Two-dimensional He in a trap: from a local energy fitted at a few configurations to a proof

Electrons 1 and 2 move in the xy plane around a fixed nucleus of charge 2. Their distances from it are a and b, and from each other u, and ∇ acts on the coordinates of both. A harmonic trap of frequency 1.5 pulls both towards the nucleus. E is the ground-state energy. In atomic units
  H = −∇²/2 + V, with V = −2/a − 2/b + 1/u + 9a²/8 + 9b²/8.
A large variational calculation gives E ≈ −11.5858 (computed). The task is to prove a lower bound without a basis set.

Use Hylleraas's coordinates s = a + b, t = a − b and u. Let p = ab, and let c = (a² + b² − u²)/(2ab) be the cosine of the angle at the nucleus. So V = 1/u − 2s/p + 9s²/16 + 9t²/16, and the configurations are |t| ≤ u ≤ s. The lowest state is unique and has no nodes, so it is a function of s, t and u that is even in t. With Δ = ∇²,
  |∇s|² = 2, |∇t|² = 2, |∇u|² = 2, ∇s·∇t = 0, ∇s·∇u = s(1 − c)/u, ∇t·∇u = t(1 + c)/u, Δs = s/p, Δt = −t/p, Δu = 2/u.

The local energy of φ = exp(−S) is
  W = Hφ/φ = V + ΔS/2 − |∇S|²/2.
For any state ψ of this form, integration by parts gives ⟨ψ|H − W|ψ⟩ = ∫|∇ψ − ψ∇φ/φ|²/2 ≥ 0, so E ≥ inf W (Barta's inequality). Here S must be finite inside the region. It may have cusps, but no kink across a surface, which would add a delta function to W. It is easy to choose the coefficients that maximize the lowest W on a sample of configurations, but that proves nothing, since the optimum tends to push W down wherever it is not sampled. So minimize W numerically to find a counterexample, a simple configuration where W is lower, add it to the sample, and optimize again. The coefficients are rounded one at a time, optimizing the rest again. Rounding can lower W a little. The final bound is a round number just below inf W, and its gap to E comes from the printed numbers. Where W can diverge, the constraint is that its leading coefficient is not negative. Limits are for ε → 0⁺.

Take S = αs + βu + γ(a² + b²) + δt²/(s + u) + ηt²/s, for which
  ∂S/∂s = α − ηt²/s² + γa + γb − δt²/(s + u)²,
  ∂S/∂t = 2ηt/s + γa − γb + 2δt/(s + u),
  ∂S/∂u = β − δt²/(s + u)²,
  ΔS = 4η/s + 4ηt²/s³ + 2β/u + 8γ + αs/p − 3ηt²/(sp) + 4δ/(s + u) − 2δt²/(p(s + u)) − 4δt²(1 + c)/(u(s + u)²) − 2δt²/(u(s + u)²) − δst²/(p(s + u)²) + 4δst²(1 − c)/(u(s + u)³) + 8δt²/(s + u)³.
The last two terms of S were picked by scanning about 60 simple ones, with constants sized from the variational wave function. That scan already optimized S over all configurations, and proved E ≥ −12.65 with
  S = 3.81s − 0.3u − 0.1(a² + b²) − 0.67t²/(s + u) + 0.2t²/s.
Here the coefficients are found again from a sample, and the known optimum's gap to E sets how finely to round, and when to stop.

Begin with a sample of typical configurations, drawn at random from the variational wave function and moved to the nearest points of a coarse grid:
  s = 0.7, t = 0.2, u = 0.6 (115° apart as seen from the nucleus): W ≈ −10.48 + 3.111α + 1.667β + 4γ + 1.24δ + 2.328η − (α + 0.8296β + 0.7γ − 0.0433δ − 0.08163η)² − (0.5583β + 0.0345γ + 0.03986δ + 0.09856η)² − (0.197γ + 0.3031δ + 0.5629η)²
  s = 0.48, t = 0.04, u = 0.44 (133° apart as seen from the nucleus): W ≈ −14.38 + 4.196α + 2.273β + 4γ + 2.144δ + 4.108η − (α + 0.9154β + 0.48γ − 0.003621δ − 0.006944η)² − (0.4024β + 0.001453γ + 0.002399δ + 0.006056η)² − (0.03997γ + 0.0869δ + 0.1666η)²
  s = 0.3, t = 0.2, u = 0.2 (in line on the same side of the nucleus): W ≈ −42.93 + 12α + 5β + 4γ − 7.04δ − 6.37η − (α + 0.3γ − 0.16δ − 0.4444η)² − (β + 0.2γ + 0.64δ + 1.333η)²
  s = 0.28, t = 0.04, u = 0.08 (29° apart as seen from the nucleus): W ≈ −16.6 + 7.29α + 12.5β + 4γ + 4.67δ + 6.84η − (α + 0.219β + 0.28γ − 0.015δ − 0.0204η)² − (0.976β + 0.0192γ + 0.0947δ + 0.137η)² − (0.0351γ + 0.195δ + 0.251η)²
  s = 0.2, t = 0.1, u = 0.2 (in line on opposite sides of the nucleus): W ≈ −48.305 + 13.333α + 5β + 4γ + 1.7708δ + 2.5η − (α + β + 0.2γ − 0.125δ − 0.25η)² − (0.1γ + 0.5δ + η)²
  s = 1.04, t = 0.4, u = 1 (145° apart as seen from the nucleus): W ≈ −7.329 + 2.257α + β + 4γ + 0.648δ + 1.206η − (α + 0.9479β + 1.04γ − 0.07489δ − 0.1479η)² − (0.3185β + 0.04448γ + 0.03136δ + 0.08553η)² − (0.3975γ + 0.3897δ + 0.7645η)²

Round 1. The best coefficients for the sample are about η = 5.6, δ = −5.66, γ = −1.7, β = −0.98 and α = 4.87, and the lowest W in it is then −6.13. That is above the computed E, so W must be lower somewhere else.
A counterexample is s = 1 + ε, t = 1, u = 1 (electron 2 at the nucleus, in line on the same side of the nucleus), where
  εW → α − 5δ/4 − 3η − 4.
With these coefficients that is −8.9, so W → −∞. Add it to the sample.

Round 2. The best coefficients for the sample are about η = 0.2, δ = −0.71, γ = 0.44, β = −0.59 and α = 3.72, and the lowest W in it is then −11.28. That is above the computed E, so W must be lower somewhere else.
A counterexample is s = ε, t = 0, u = ε (both at the nucleus, in line on opposite sides of the nucleus), where
  εW → 2α + β + δ + 2η − 7.
With these coefficients that is −0.46, so W → −∞. Add it to the sample.

Round 3. The best coefficients for the sample are about η = 0.25, δ = −0.7, γ = −0.055, β = −0.55 and α = 3.875, and the lowest W in it is then −11.44. That is above the computed E, so W must be lower somewhere else.
A counterexample is s = 2ε, t = ε, u = 2ε (both at the nucleus, in line on opposite sides of the nucleus), where
  εW → 4α/3 + β/2 + 17δ/96 + η/4 − 29/6.
With these coefficients that is −0.0031, so W → −∞. Add it to the sample.

Round 4. The best coefficients for the sample are about η = 0.25, δ = −0.7, γ = −0.062, β = −0.55 and α = 3.88, and the lowest W in it is then −11.46. That is above the computed E, so W must be lower somewhere else.
A counterexample is s = 1, t = 0.5, u = 0.5 (in line on the same side of the nucleus), where
  W ≈ −7.964 + 2.667α + 2β + 4γ − 0.6667δ + 0.5η − (α + γ − 0.1111δ − 0.25η)² − (β + 0.5γ + 0.5556δ + η)².
With these coefficients that is −13.59. Add it to the sample.

Round 5. The best coefficients for the sample are about η = 0.2, δ = −0.51, γ = −0.6, β = −0.43 and α = 3.963, and the lowest W in it is then −12.23.
A counterexample is s = 0.5, t = 0.3, u = 0.3 (in line on the same side of the nucleus), where
  W ≈ −21.475 + 6.25α + 3.3333β + 4γ − 2.832δ − 1.31η − (α + 0.5γ − 0.14063δ − 0.36η)² − (β + 0.3γ + 0.60938δ + 1.2η)².
With these coefficients that is −13.24. Add it to the sample.

Round 6. The best coefficients for the sample are about η = 0.39, δ = −0.96, γ = −0.5, β = −0.45 and α = 3.97, and the lowest W in it is then −12.27.
A counterexample is s = 0.4, t = 0, u = 0.2 (60° apart as seen from the nucleus), where
  W ≈ −14.91 + 5α + 5β + 4γ + 3.333δ + 5η − (α + 0.5β + 0.4γ)² − (0.866β)².
With these coefficients that is −13.28. Add it to the sample.

Round 7. The best coefficients for the sample are about η = 0.21, δ = −0.61, γ = −0.27, β = −0.32 and α = 3.875, and the lowest W in it is then −12.32.
A counterexample is s = 0.35, t = 0.3, u = 0.35 (in line on opposite sides of the nucleus), where
  W ≈ −83.177 + 21.538α + 2.8571β + 4γ − 15.349δ − 37.56η − (α + β + 0.35γ − 0.36735δ − 0.73469η)² − (0.3γ + 0.85714δ + 1.7143η)².
With these coefficients that is −12.76. Add it to the sample.

Round 8. The best coefficients for the sample are about η = 0.2, δ = −0.62, γ = −0.26, β = −0.32 and α = 3.874, and the lowest W in it is then −12.37.
A counterexample is s = 0.6, t = 0.3, u = 0.4 (61° apart as seen from the nucleus), where
  W ≈ −15.02 + 4.444α + 2.5β + 4γ − 0.125δ + 0.8333η − (α + 0.3889β + 0.6γ − 0.125δ − 0.25η)² − (0.9213β + 0.1809γ + 0.2789δ + 0.603η)² − (0.2393γ + 0.4786δ + 0.7977η)².
With these coefficients that is −12.71. Add it to the sample.

Round 9. The best coefficients for the sample are about η = 0.35, δ = −1.02, γ = −0.022, β = −0.32 and α = 3.82, and the lowest W in it is then −12.57.
No configuration is much lower now. With S = 3.82s − 0.32u − 0.022(a² + b²) − 1.02t²/(s + u) + 0.35t²/s, the inequality W ≥ −12.8, with its denominators cleared, was verified rigorously for all configurations by Bernstein subdivision. That proves E ≥ −12.8, which leaves a gap of 1.2 to the computed E. This bound is worse than the −12.65 that the scan had already proved. Without rounding, the lowest W in the sample could reach −12.55 (computed). So no coefficients can give more than about that, and the rest of the gap needs more terms.